Building Bazley's bound for ¹Σ⁺, ³Σ⁺ and ³Π in LiHeH⁴⁺ (line with spacings R and 5R/4, R = 1.25 bohr)

Two electrons move in the continuum around fixed nuclei: He, H and Li lie on a line in that order, with spacings R and 5R/4, where R = 1.25. In atomic units Ĥ = h₁ + h₂ + 1/r₁₂, with h = −∇²/2 − 2/r_He − 1/r_H − 3/r_Li. Energies omit the nuclear repulsion, 2/1.25 + 3/1.5625 + 6/2.8125 ≈ 5.653. The point group is C∞v, of whose rotations about the z axis only multiples of 45° are used to sort the states. In each of the sectors ¹Σ⁺ (totally symmetric), ³Σ⁺ and ³Π (transforming like x), the levels are E₀ ≤ E₁ ≤ …, with each multiplet counted once. Which configurations carry the lower bound on E₀?

Bounds are rounded outwards (lower ones down, upper ones up). Gaps and percentages come from the printed numbers.

The states of h below −0.87 are counted by the eigenvalues above 1 of its Birman–Schwinger kernel. Expanding that in 1950 Sturmians, with a bound on the rest, shows that eigenvalue number 29 is at most 0.978, so there are only 28: 10×σ + 5×π + 3×δ + φ. Gaussian orbitals |i⟩ approximate those, and 3×π + 5×σ + δ more, marked °, allow for correlation. Bounds on their residuals prove h ≥ Σ eᵢ|i⟩⟨i| − 0.87(1 − P), where P projects on all 41. These are the main ones used below, with their radius about the centre of charge, their mean inverse distance from each kind of centre (which shows where they sit) and their e:

orbital | √⟨r²⟩ | ⟨1/r_He⟩ | ⟨1/r_H⟩ | ⟨1/r_Li⟩ | e
1σ | 1.29 | 0.36 | 0.66 | 2.98 | −5.878
2σ | 1.51 | 1.72 | 1.10 | 0.46 | −4.040
3σ | 1.41 | 1.06 | 1.17 | 0.75 | −3.005
1π | 1.73 | 0.45 | 0.66 | 0.73 | −2.434
4σ | 2.4 | 0.31 | 0.45 | 0.79 | −2.075
2π | 2.2 | 0.60 | 0.57 | 0.53 | −1.901
5σ | 2.6 | 0.54 | 0.64 | 0.48 | −1.771
6σ | 2.3 | 0.66 | 0.58 | 0.60 | −1.514
3π | 3.3 | 0.32 | 0.41 | 0.39 | −1.322
4π | 3.0 | 0.43 | 0.40 | 0.42 | −1.236
8σ | 4.2 | 0.23 | 0.30 | 0.39 | −1.133
6π° | 2.5 | 0.45 | 0.80 | 0.62 | −0.738
12σ° | 2.6 | 0.68 | 1.00 | 0.98 | −0.376
8π° | 2.6 | 0.62 | 0.61 | 0.93 | −0.351
13σ° | 2.8 | 0.60 | 0.91 | 0.93 | −0.312
15σ° | 2.4 | 0.97 | 0.61 | 2.15 | 0.005

Without repulsion a configuration has its bare energy, the sum of its e. A state with an electron outside P is only known to lie above −5.878 − 0.87 = −6.748, a ceiling on every bound from these orbitals. Bazley's projection restores part of the repulsion: by Cauchy–Schwarz, 1/r₁₂ is at least the operator that is (Q r₁₂ Q)⁻¹ on a set Q of configurations and 0 elsewhere, so that replacement lowers every level. A bound is set either by an eigenvalue of the matrix inside Q or by something left outside. Q starts from the lowest configuration. Each later step adds the lowest one outside if that holds the bound down, and otherwise the one that gains most at that step. The first few give a certificate: with their bare energies D on a diagonal and a rounded matrix M ≥ Q r₁₂ Q, completing squares in D + M⁻¹ − x leaves as many negative ones as there are eigenvalues below x. That is done with the exact M⁻¹ and shown rounded, without terms under 0.0005, and rounding M and x can leave it a little below the table's row for the same configurations. The conclusions use each table's last row, and not these short certificates.

¹Σ⁺ has 15·16/2 (σ⊗σ) + 8·9/2 (π⊗π) + 4·5/2 (δ⊗δ) + 1·2/2 (φ⊗φ) = 167 configurations. From above, 256 correlated Gaussians give −10.0515, which leaves 1.7045 to recover from bare (1σ)².

added to Q | its bare energy | bound set by | E₀ ≥ | recovered
(1σ)² | −5.878 − 5.878 = −11.756 | Q's matrix | −10.402 | 79.4%
1σ 4σ | −5.878 − 2.075 = −7.953 | Q's matrix | −10.376 | 81.0%
1σ 15σ° | −5.878 + 0.005 = −5.873 | Q's matrix | −10.362 | 81.8%
1σ 12σ° | −5.878 − 0.376 = −6.254 | Q's matrix | −10.349 | 82.5%
1σ 8σ | −5.878 − 1.133 = −7.011 | Q's matrix | −10.333 | 83.5%
1σ 3σ | −5.878 − 3.005 = −8.883 | Q's matrix | −10.320 | 84.2%
1σ 6σ | −5.878 − 1.514 = −7.392 | Q's matrix | −10.311 | 84.8%
all 167 |  | Q's matrix | −10.199 | 91.3%

For the first three, with x = −10.364:

rows of M | rows of M⁻¹, to four decimals | diagonal of D + M⁻¹ − x
0.739  −0.176  −0.120 | 1.4012  0.1402  0.0904 | 0.0092
−0.176  1.854  −0.147 | 0.1402  0.5564  0.0472 | 2.9674
−0.120  −0.147  2.089 | 0.0904  0.0472  0.4872 | 4.9782

The quadratic form is about 4.978(v₃ + 0.018v₁ + 0.009v₂)² + 2.967(v₂ + 0.047v₁)² + 0.0011v₁². Outside Q nothing is below 1σ 2σ at −9.918, so E₀ ≥ −10.364, against the table's −10.362.

³Σ⁺ has 15·14/2 (σ⊗σ) + 8·7/2 (π⊗π) + 4·3/2 (δ⊗δ) = 139 configurations. From above, 256 correlated Gaussians give −9.4794, which leaves 0.4386 to recover from bare 1σ 2σ.

added to Q | its bare energy | bound set by | E₀ ≥ | recovered
1σ 2σ | −5.878 − 4.040 = −9.918 | Q's matrix | −9.519 | 91.0%
1σ 3σ | −5.878 − 3.005 = −8.883 | Q's matrix | −9.506 | 93.9%
2σ 3σ | −4.040 − 3.005 = −7.045 | Q's matrix | −9.504 | 94.4%
1σ 5σ | −5.878 − 1.771 = −7.649 | Q's matrix | −9.502 | 94.8%
2σ 4σ | −4.040 − 2.075 = −6.115 | Q's matrix | −9.501 | 95.1%
2σ 13σ° | −4.040 − 0.312 = −4.352 | Q's matrix | −9.500 | 95.3%
2σ 6σ | −4.040 − 1.514 = −5.554 | Q's matrix | −9.500 | 95.3%
all 139 |  | Q's matrix | −9.495 | 96.4%

For the first three, with x = −9.504:

rows of M | rows of M⁻¹, to four decimals | diagonal of D + M⁻¹ − x
2.503  −0.524  −0.196 | 0.4257  0.1105  0.0392 | 0.0117
−0.524  1.990  0.080 | 0.1105  0.5321  −0.0110 | 1.1531
−0.196  0.080  1.901 | 0.0392  −0.0110  0.5305 | 2.9895

The quadratic form is about 2.990(v₃ + 0.013v₁ − 0.004v₂)² + 1.153(v₂ + 0.096v₁)² + 0.0006v₁². Outside Q nothing is below 1σ 4σ at −7.953, so E₀ ≥ −9.504.

³Π has 15·8 (σ⊗π) + 8·4 (π⊗δ) + 4·1 (δ⊗φ) = 156 configurations. From above, 256 correlated Gaussians give −7.7085, which leaves 0.6035 to recover from bare 1σ 1π.

added to Q | its bare energy | bound set by | E₀ ≥ | recovered
1σ 1π | −5.878 − 2.434 = −8.312 | 1σ 2π | −7.779 | 88.3%
1σ 2π | −5.878 − 1.901 = −7.779 | Q's matrix | −7.759 | 91.6%
1σ 3π | −5.878 − 1.322 = −7.200 | Q's matrix | −7.752 | 92.8%
1σ 6π° | −5.878 − 0.738 = −6.616 | Q's matrix | −7.747 | 93.6%
1π 4σ | −2.434 − 2.075 = −4.509 | Q's matrix | −7.744 | 94.1%
3σ 2π | −3.005 − 1.901 = −4.906 | Q's matrix | −7.743 | 94.3%
1σ 8π° | −5.878 − 0.351 = −6.229 | Q's matrix | −7.742 | 94.4%
all 156 |  | Q's matrix | −7.725 | 97.3%

For the first three, with x = −7.753:

rows of M | rows of M⁻¹, to four decimals | diagonal of D + M⁻¹ − x
1.804  −0.468  −0.356 | 0.5918  0.1026  0.0553 | 0.0328
−0.468  2.518  0.337 | 0.1026  0.4206  −0.0330 | 0.3946
−0.356  0.337  3.187 | 0.0553  −0.0330  0.3234 | 0.8764

The quadratic form is about 0.876(v₃ + 0.063v₁ − 0.038v₂)² + 0.393(v₂ + 0.266v₁)² + 0.0015v₁². Outside Q nothing is below 1σ 4π at −7.114, so E₀ ≥ −7.753, against the table's −7.752.

Taking out of the full Q every configuration with an orbital of one symmetry lowers the bounds by:

orbitals | ¹Σ⁺ | ³Σ⁺ | ³Π
σ | 1.557 (to bare (1σ)²) | 0.423 (to bare 1σ 2σ) | 0.587 (to bare 1σ 1π)
π | 0.034 | 0.001 | 0.587 (to bare 1σ 1π)
δ | 0.001 | under 0.001 | 0.004
φ | under 0.001 | unused | under 0.001

The full bounds took 33 s. In the vector that attains each (uncertified), the slack comes from the projected repulsion and from replacing h by e. Those two parts reach from the unrounded bound up to that vector's own true energy, and so need not add up to the gap to the Gaussians' upper bound. That gap is also given relative to the ionization energy (the ion's ground energy, from a separate trial function, less this level's upper bound: −5.867 + 10.051 = 4.184 for ¹Σ⁺, −5.867 + 9.479 = 3.612 for ³Σ⁺, −5.867 + 7.708 = 1.841 for ³Π).

sector | leading weights | true − projected repulsion | ⟨h₁ + h₂⟩ − bare | gap
¹Σ⁺ | (1σ)² 0.964, 1σ 2σ 0.017, 1σ 3σ 0.0060 | 1.5883 − 1.4492 = 0.1391 | 0.0290 | 0.1475 (3.5%)
³Σ⁺ | 1σ 2σ 0.989, 1σ 3σ 0.010, 2σ 3σ 0.00018 | 0.4117 − 0.4109 = 0.0008 | 0.0148 | 0.0156 (0.43%)
³Π | 1σ 1π 0.893, 1σ 2π 0.094, 1σ 3π 0.0088 | 0.5234 − 0.5193 = 0.0041 | 0.0145 | 0.0165 (0.90%)